An acceptor in a spherical valence band under uniaxial strain

The Luttinger parameters are γ₁ = 1 and γ₂ = γ₃ = 0.2. With spin-3/2 matrices J, in effective atomic units, H = 0.75p² − 0.2(p·J)² + J_z² − 1/r. Enclose E, the lowest level with F_z = L_z + J_z = 3/2 and odd parity, in the 3D continuum.

Bounds are rounded outwards (lower ones down, upper ones up). Gaps and percentages come from the printed numbers.

The bands' inverse masses are 0.6 and 1.4. At p = 0 the states J_z = 3/2, 1/2, −1/2, −3/2 have energies 2.25, 0.25, 0.25 and 2.25, so the lowest edge is E₀ = 0.25. The kinetic energy is ½p·Gp for a 12×12 matrix G, whose symmetric choice has eigenvalues 0.2 (×4), 1.2 (×6) and 2 (×2). The momenta commute, so 0.4iε_abc J_c can be added to G_ab for free, which makes them 0.6 (×10) and 3 (×2).

The kinetic energy is at least 0.3p², and the sector's lowest Coulomb level has n = 2, so E ≥ −1/(2·0.6·2²) + 0.25 ≥ 0.0416. From above, the trial function r e^(−λr) with nℓ, m, spin = 2p, 1, 1/2 has ⟨H⟩ = 0.46λ² − 0.5λ + 0.25, and λ = 0.54 gives E ≤ 0.1142.

To prove E ≥ ε, show that H − ε has no negative eigenvalue. For a share t of the kinetic energy, write H − ε = [t(p² + λ²)/2 − 1/r] + W. The bracket is diagonal in the Sturmians, which are Coulomb functions with the common exponent λ and ⟨1/r⟩ = 1. Its entries are tλn − 1, with n = radial nodes + ℓ + 1, so only the first few are negative. W is a sum of squares ‖Xψ‖². Projecting each Xψ on a few Sturmians can only lower it, and leaves a finite matrix (Bazley–Fox).

Now every square is projected on n ≤ N + 1 and ℓ ≤ max ℓ + 1. The upper bound is Rayleigh–Ritz's on n ≤ N, with its own λ, and both are checked in interval arithmetic.
N | max ℓ | functions | λ | t | lower | upper | gap/binding | seconds, given λ
2 | 1 | 2 | 0.75 | 0.57 | 0.087 | 0.1138 | 0.19 | 0.05
3 | 2 | 4 | 0.7 | 0.59 | 0.1027 | 0.1134 | 0.076 | 0.04
4 | 3 | 10 | 0.8 | 0.44 | 0.1070 | 0.10921 | 0.016 | 0.05
6 | 5 | 26 | 1 | 0.28 | 0.10823 | 0.108442 | 0.0015 | 0.06
8 | 6 | 46 | 1.2 | 0.19 | 0.108318 | 0.108354 | 2.5e-4 | 0.06
11 | 7 | 92 | 1.2 | 0.19 | 0.1083393 | 0.1083446 | 3.7e-5 | 0.08
15 | 8 | 148 | 1.5 | 0.12 | 0.10834287 | 0.10834347 | 4.2e-6 | 0.1
21 | 9 | 280 | 1.5 | 0.12 | 0.108343293 | 0.108343377 | 5.9e-7 | 0.2
The binding energy obeys 0.141656623 ≤ E₀ − E ≤ 0.141656707, and relative gaps use its lower end. The earlier lower bound falls short of the best upper one by 47% (heaviest mass).

At N = 11 and ε = 0.1083393, W = ½p·(G − 0.19)p + diag(2.0048607, 0.0048607, 0.0048607, 2.0048607).

Keeping only the lowest angular momenta, at N = 11 and the same λ, with t searched afresh:
max ℓ | its weight in ψ at N = 21 (uncertified) | lower | upper
1 | 0.9866 | 0.081 | 0.1133
3 | 0.0132 | 0.10811 | 0.108407
5 | 1.4e-4 | 0.1083373 | 0.1083453

The best Ritz function's moments (uncertified), with the first trial's in brackets, are ⟨1/r⟩ ≈ 0.289 (0.270), ⟨r⟩ ≈ 4.37 (4.63), ⟨p²⟩ ≈ 0.341 (0.292), ⟨J_z⟩ ≈ 0.499 (0.500) and ⟨J_z²⟩ ≈ 0.253 (0.250).

Other levels, bounded the same way:
sector | level | lower | upper | level − E ≥ | ≤
F_z = 3/2, even | 1 | 0.18564 | 0.18565 | 0.07729 | 0.07731
F_z = 1/2, even | 1 | −0.29479 | −0.29473 | −0.40314 | −0.40307
F_z = 1/2, odd | 1 | 0.10817 | 0.10818 | −0.00018 | −0.00016

Varying the coefficient of J_z²:
coefficient of J_z² | E₀ | binding at least | at most
0 | 0 | 0.19691 | 0.19692
0.5 | 0.125 | 0.14422 | 0.14423
1 | 0.25 | 0.14165 | 0.14166
2 | 0.5 | 0.14015 | 0.14016
4 | 1 | 0.13932 | 0.13933